Casimir bounds for Mn₈ as a cubane with a dangling site on each vertex

All 8 sites are Mn²⁺ (s = 5/2). H = Σ J Sᵢ·Sⱼ over 10 bonds (model values, cm⁻¹):
J = 3 on 1–5, 2–6, 3–7, 4–8
J = 1 on 1–2, 1–3, 1–4, 2–3, 2–4, 3–4
Bound E₀, the lowest of its 1,679,616 energies, by splitting H into solvable pieces.

Bounds are rounded outwards (lower ones down, upper ones up). Gaps, the slack and its shares come from the printed numbers.

If H is a sum of pieces, E₀ is at least the sum of their lowest eigenvalues. S(A) sums the spins on the sites A, so S(A)² = Σ s(s+1) + 2Σ Sᵢ·Sⱼ. Two such spins of sizes a and b, coupled to c (written a ⊗ b → c), have S(A)·S(B) = [c(c+1) − a(a+1) − b(b+1)]/2. Images are under the 24 symmetries generated by (3 4)(7 8), (1 2)(5 6) and (2 3)(6 7).

Minimizing each bond, E₀ ≥ −6×(5/2)×(5/2 + 1) − 4×3×(5/2)×(5/2 + 1) = −157.5. That would need S₁·S(2,3,4,5) = −4×8.75 = −35, below its minimum −27.5.

A star is a site with some of its neighbours. A linear program shares the couplings among stars:
  0.5 S₁·S(2,5) ≥ −0.5×(5/2)×(5 + 1) = −7.5 [12 images]
  1.5 S₁·S₅ ≥ −1.5×(5/2)×(5/2 + 1) = −13.125; likewise S₂·S₆, S₃·S₇ and S₄·S₈
Pairs in several pieces get their full J: 2×0.5 = 1 on 1–2; 1.5 + 3×0.5 = 3 on 1–5 (and pairs equivalent by symmetry). So E₀ ≥ −12×7.5 − 4×13.125 = −142.5. No weights do better: ⟨Sᵢ·Sⱼ⟩ = −6.25 on 1–2, 1–3, 1–4, 2–3, 2–4, 3–4; −8.75 on 1–5, 2–6, 3–7, 4–8 obeys all such inequalities at this energy. But it makes S(1,2,3,4)² = 35 + 2×(−6×6.25) = −40, below its minimum 0.

Adding triangles and tetrahedra:
  0.5 S(1,2,3,4)² ≥ 0
  3 S₁·S₅ ≥ −3×(5/2)×(5/2 + 1) = −26.25; likewise S₂·S₆, S₃·S₇ and S₄·S₈
Subtract the squares' s(s+1) terms, 2×8.75 = 17.5. So E₀ ≥ −4×26.25 − 17.5 = −122.5. Bicliques such as S(1,2)·S(3,4) gain nothing.

S(A)², S(B)² and S(A)·S(B) commute, so mixed pieces are solvable too, bonded or not:
  (29/100) S₁·S(2,3,4,5) + (3/50) S(2,3,4,5)² is least at 5/2 ⊗ 6 → 7/2: (29/100)×(−35/2) + (3/50)×42 = −511/200 [4 images]
  −(3/25) S₅·S(2,3,4) + (9/200) S(2,3,4)² is least at 5/2 ⊗ 5/2 → 5: −(3/25)×(25/4) + (9/200)×(35/4) = −57/160 [4 images]
  (271/100) S₁·S₅ ≥ −(271/100)×(5/2)×(5/2 + 1) = −1897/80; likewise S₂·S₆, S₃·S₇ and S₄·S₈
Pairs in several pieces get their full J: 2×29/100 + 2×3/25 + 2×9/100 = 1 on 1–2; 271/100 + 29/100 = 3 on 1–5; 3/25 − 3/25 = 0 on 1–6 (and pairs equivalent by symmetry). Subtract the squares' s(s+1) terms, (3/2)×(35/4) = 105/8. So E₀ ≥ −4×511/200 − 4×57/160 − 4×1897/80 − 105/8 = −5981/50.

Any state's mean energy bounds E₀ from above. A collinear state with 3, 4, 5, 6 down frustrates 1–2, 3–4 and gives −4×18.75 − 4×6.25 + 2×6.25 = −87.5. In a coupled state Sᵢ acts as gᵢS(A) (projection theorem), with g = 1 at first. Joining A to B adds the energy K times the product S(A)·S(B), where K = Σ J gᵢgⱼ over the bonds between them:
  S₃ with S₇, 5/2 ⊗ 5/2 → 0: product (0 − 8.75 − 8.75)/2 = −8.75, K = 3, energy −26.25.
  S₂ with S₆, 5/2 ⊗ 5/2 → 0: product (0 − 8.75 − 8.75)/2 = −8.75, K = 3, energy −26.25.
  S₄ with S₈, 5/2 ⊗ 5/2 → 0: product (0 − 8.75 − 8.75)/2 = −8.75, K = 3, energy −26.25.
  S₁ with S₅, 5/2 ⊗ 5/2 → 0: product (0 − 8.75 − 8.75)/2 = −8.75, K = 3, energy −26.25.
So E₀ ≤ −4×26.25 = −105, with S = 0.

method | certified E₀ | relative gap to −113.58
10 bonds | ≥ −157.50 | 39%
+ 44 stars | ≥ −142.50 | 25%
+ 5 triangles and tetrahedra | ≥ −122.50 | 7.9%
+ 3 bicliques | ≥ −122.50 | 7.9%
12 pieces as above | ≥ −119.62 | 5.3%
best mixed pieces found (<0.1 s) | ≥ −119.59 | 5.3%
SDP, ⟨O†O⟩ ≥ 0 for O linear in the spins (4 moments, <0.1 s) | ≥ −122.51 | 7.9%
SDP, O quadratic (36 moments, <0.1 s) | ≥ −114.33 | 0.66%
collinear | ≤ −87.50 | 23%
coupled | ≤ −105.00 | 7.6%
matrix-product state (49 multiplets kept, S = 0, 1 s) | ≤ −113.58 | 0

Uncertified ⟨Sᵢ·Sⱼ⟩, averaged over images, in the matrix-product state (coupled state in brackets): −1.96 (0.00) on 1–2, −8.48 (−8.75) on 1–5. The last split's slack, −113.58 + 119.62 = 6.04, divides among its pieces by how far their means in that state (from unrounded correlations) exceed their minima:
piece | mean | minimum | share with images
2.71 S₁·S₅ | −22.994 | −23.7125 | 48%
0.29 S₁·S(2,3,4,5) + 0.06 S(2,3,4,5)² | −2.10 | −2.555 | 30%
−0.12 S₅·S(2,3,4) + 0.045 S(2,3,4)² | −0.02 | −57/160 | 22%